Three spins coupled to two boson modes

X and Z are Pauli matrices, a string is a product of them, and a₁ and a₂ annihilate bosons. Enclose the lowest eigenvalue E₀ of
  (a) H = Z₁Z₂ − 2Z₁Z₃ − 3X₁ − X₂ − 2X₃ + a₁†a₁ + (a₁ + a₁†)(Z₁ + 2Z₂) + a₂†a₂ + (a₂ + a₂†)(−Z₁ + Z₂ + 2Z₃)
  (b) H = −Z₁Z₂ − 2Z₁Z₃ − 2X₁ − X₂ − 4X₃ + 2a₁†a₁ + (a₁ + a₁†)(Z₁ + Z₂) + a₂†a₂ + (a₂ + a₂†)(Z₁ − Z₂ + 2Z₃)
  (c) H = −Z₁Z₂ − Z₁Z₃ − X₁ − X₂ − 3X₃ + a₁†a₁ + (a₁ + a₁†)(Z₁ + 2Z₂) + 4a₂†a₂ + (a₂ + a₂†)(−Z₁ + Z₂ − Z₃)
  (d) H = −Z₁Z₂ − Z₁Z₃ − 3X₁ − 4X₂ − 2X₃ + a₁†a₁ + (a₁ + a₁†)(2Z₁ + Z₂) + a₂†a₂ + (a₂ + a₂†)(Z₁ + 2Z₂ + Z₃)

Bounds are rounded outwards (lower ones down, upper ones up). Percentages come from the rounded numbers as printed.

(a) A mode of frequency ω that couples to a spin operator Q has ωa†a + (a + a†)Q = ω(a + Q/ω)†(a + Q/ω) − Q²/ω. The first term is nonnegative, and is dropped. Here Q²/ω is
  (Z₁ + 2Z₂)²/1 = 5 + 4Z₁Z₂, for a₁
  (−Z₁ + Z₂ + 2Z₃)²/1 = 6 − 2Z₁Z₂ − 4Z₁Z₃ + 4Z₂Z₃, for a₂
so H ≥ −11 + K, with K = −Z₁Z₂ + 2Z₁Z₃ − 3X₁ − X₂ − 2X₃ − 4Z₂Z₃. On any set of mutually anticommuting strings P, Σ⟨P⟩² ≤ 1, because the operator Σ⟨P⟩P has the mean Σ⟨P⟩² and squares to that same number. These inequalities can be added with weights. The weighted sets
  3 × {Z₁Z₂, X₁}
  6 × {Z₁Z₃, X₁}
  4 × {X₂, Z₂Z₃}
  7 × {X₃, Z₂Z₃}
add up to 3⟨Z₁Z₂⟩² + 6⟨Z₁Z₃⟩² + 9⟨X₁⟩² + 4⟨X₂⟩² + 7⟨X₃⟩² + 11⟨Z₂Z₃⟩² ≤ 20. By Cauchy–Schwarz, with each squared coupling divided by its coefficient in that sum,
  ⟨K⟩² ≤ 20·(1/3 + 4/6 + 9/9 + 1/4 + 4/7 + 16/11) = 6585/77,
so E₀ ≥ −20.2477.

For an upper bound, give the spins (⟨Z⟩, ⟨X⟩) = (−0.8, 0.6), (1, 0), (0.96, 0.28), so that ⟨Q⟩ is 1.2 for a₁ and 3.72 for a₂. A coherent state with a = −⟨Q⟩/ω adds −⟨Q⟩²/ω, and ⟨H⟩ = −0.8 − 2·(−0.8)·0.96 − 3·0.6 − 2·0.28 − 1.44 − 13.8384 = −16.9024.

Hence −20.2477 ≤ E₀ ≤ −16.9024, a gap of 20% of the trial energy's depth below the mean over all spin states with no bosons (at 0).

(b) Here Q²/ω is
  (Z₁ + Z₂)²/2 = 1 + Z₁Z₂, for a₁
  (Z₁ − Z₂ + 2Z₃)²/1 = 6 − 2Z₁Z₂ + 4Z₁Z₃ − 4Z₂Z₃, for a₂
so H ≥ −7 + K, with K = −6Z₁Z₃ − 2X₁ − X₂ − 4X₃ + 4Z₂Z₃. The weighted sets
  2 × {Z₁Z₃, X₁}
  2 × {Z₁Z₃, X₃}
  1 × {X₂, Z₂Z₃}
  2 × {X₃, Z₂Z₃}
add up to 4⟨Z₁Z₃⟩² + 2⟨X₁⟩² + ⟨X₂⟩² + 4⟨X₃⟩² + 3⟨Z₂Z₃⟩² ≤ 7. By Cauchy–Schwarz,
  ⟨K⟩² ≤ 7·(36/4 + 4/2 + 1 + 16/4 + 16/3) = 448/3,
so E₀ ≥ −7 − 8√21/3 ≥ −19.2203.

For an upper bound, give the spins (⟨Z⟩, ⟨X⟩) = (−0.96, 0.28), (0.96, 0.28), (−0.96, 0.28), so that ⟨Q⟩ is 0 for a₁ and −3.84 for a₂. Then ⟨H⟩ = −(−0.96)·0.96 − 2·(−0.96)·(−0.96) − 2·0.28 − 0.28 − 4·0.28 − 14.7456 = −17.6272.

Hence −19.2203 ≤ E₀ ≤ −17.6272, a gap of 9.0% of the trial energy's depth below the mean over all spin states with no bosons (at 0).

(c) Here Q²/ω is
  (Z₁ + 2Z₂)²/1 = 5 + 4Z₁Z₂, for a₁
  (−Z₁ + Z₂ − Z₃)²/4 = 3/4 − (1/2)Z₁Z₂ + (1/2)Z₁Z₃ − (1/2)Z₂Z₃, for a₂
so H ≥ −23/4 + K, with K = −(9/2)Z₁Z₂ − (3/2)Z₁Z₃ − X₁ − X₂ − 3X₃ + (1/2)Z₂Z₃. The weighted sets
  3 × {Z₁Z₂, X₁}
  3 × {Z₁Z₂, X₂}
  3 × {Z₁Z₃, X₃}
  1 × {X₃, Z₂Z₃}
add up to 6⟨Z₁Z₂⟩² + 3⟨Z₁Z₃⟩² + 3⟨X₁⟩² + 3⟨X₂⟩² + 4⟨X₃⟩² + ⟨Z₂Z₃⟩² ≤ 10. By Cauchy–Schwarz,
  ⟨K⟩² ≤ 10·((81/4)/6 + (9/4)/3 + 1/3 + 1/3 + 9/4 + (1/4)/1) = 875/12,
so E₀ ≥ −14.2892.

For an upper bound, give the spins (⟨Z⟩, ⟨X⟩) = (1, 0), (1, 0), (0.28, 0.96), so that ⟨Q⟩ is 3 for a₁ and −0.28 for a₂. Then ⟨H⟩ = −1 − 0.28 − 3·0.96 − 9 − 0.25·0.0784 = −13.1796.

Hence −14.2892 ≤ E₀ ≤ −13.1796, a gap of 8.4% of the trial energy's depth below the mean over all spin states with no bosons (at 0).

(d) Here Q²/ω is
  (2Z₁ + Z₂)²/1 = 5 + 4Z₁Z₂, for a₁
  (Z₁ + 2Z₂ + Z₃)²/1 = 6 + 4Z₁Z₂ + 2Z₁Z₃ + 4Z₂Z₃, for a₂
so H ≥ −11 + K, with K = −9Z₁Z₂ − 3Z₁Z₃ − 3X₁ − 4X₂ − 2X₃ − 4Z₂Z₃. The weighted sets
  9 × {Z₁Z₂, X₁}
  6 × {Z₁Z₂, X₂}
  5 × {Z₁Z₃, X₃}
  6 × {X₂, Z₂Z₃}
  1 × {X₃, Z₂Z₃}
add up to 15⟨Z₁Z₂⟩² + 5⟨Z₁Z₃⟩² + 9⟨X₁⟩² + 12⟨X₂⟩² + 6⟨X₃⟩² + 7⟨Z₂Z₃⟩² ≤ 27. By Cauchy–Schwarz,
  ⟨K⟩² ≤ 27·(81/15 + 9/5 + 9/9 + 16/12 + 4/6 + 16/7) = 11799/35,
so E₀ ≥ −29.3607.

For an upper bound, give the spins (⟨Z⟩, ⟨X⟩) = (1, 0), (0.96, 0.28), (0.96, 0.28), so that ⟨Q⟩ is 2.96 for a₁ and 3.88 for a₂. Then ⟨H⟩ = −0.96 − 0.96 − 4·0.28 − 2·0.28 − 8.7616 − 15.0544 = −27.416.

Hence −29.3607 ≤ E₀ ≤ −27.416, a gap of 7.1% of the trial energy's depth below the mean over all spin states with no bosons (at 0).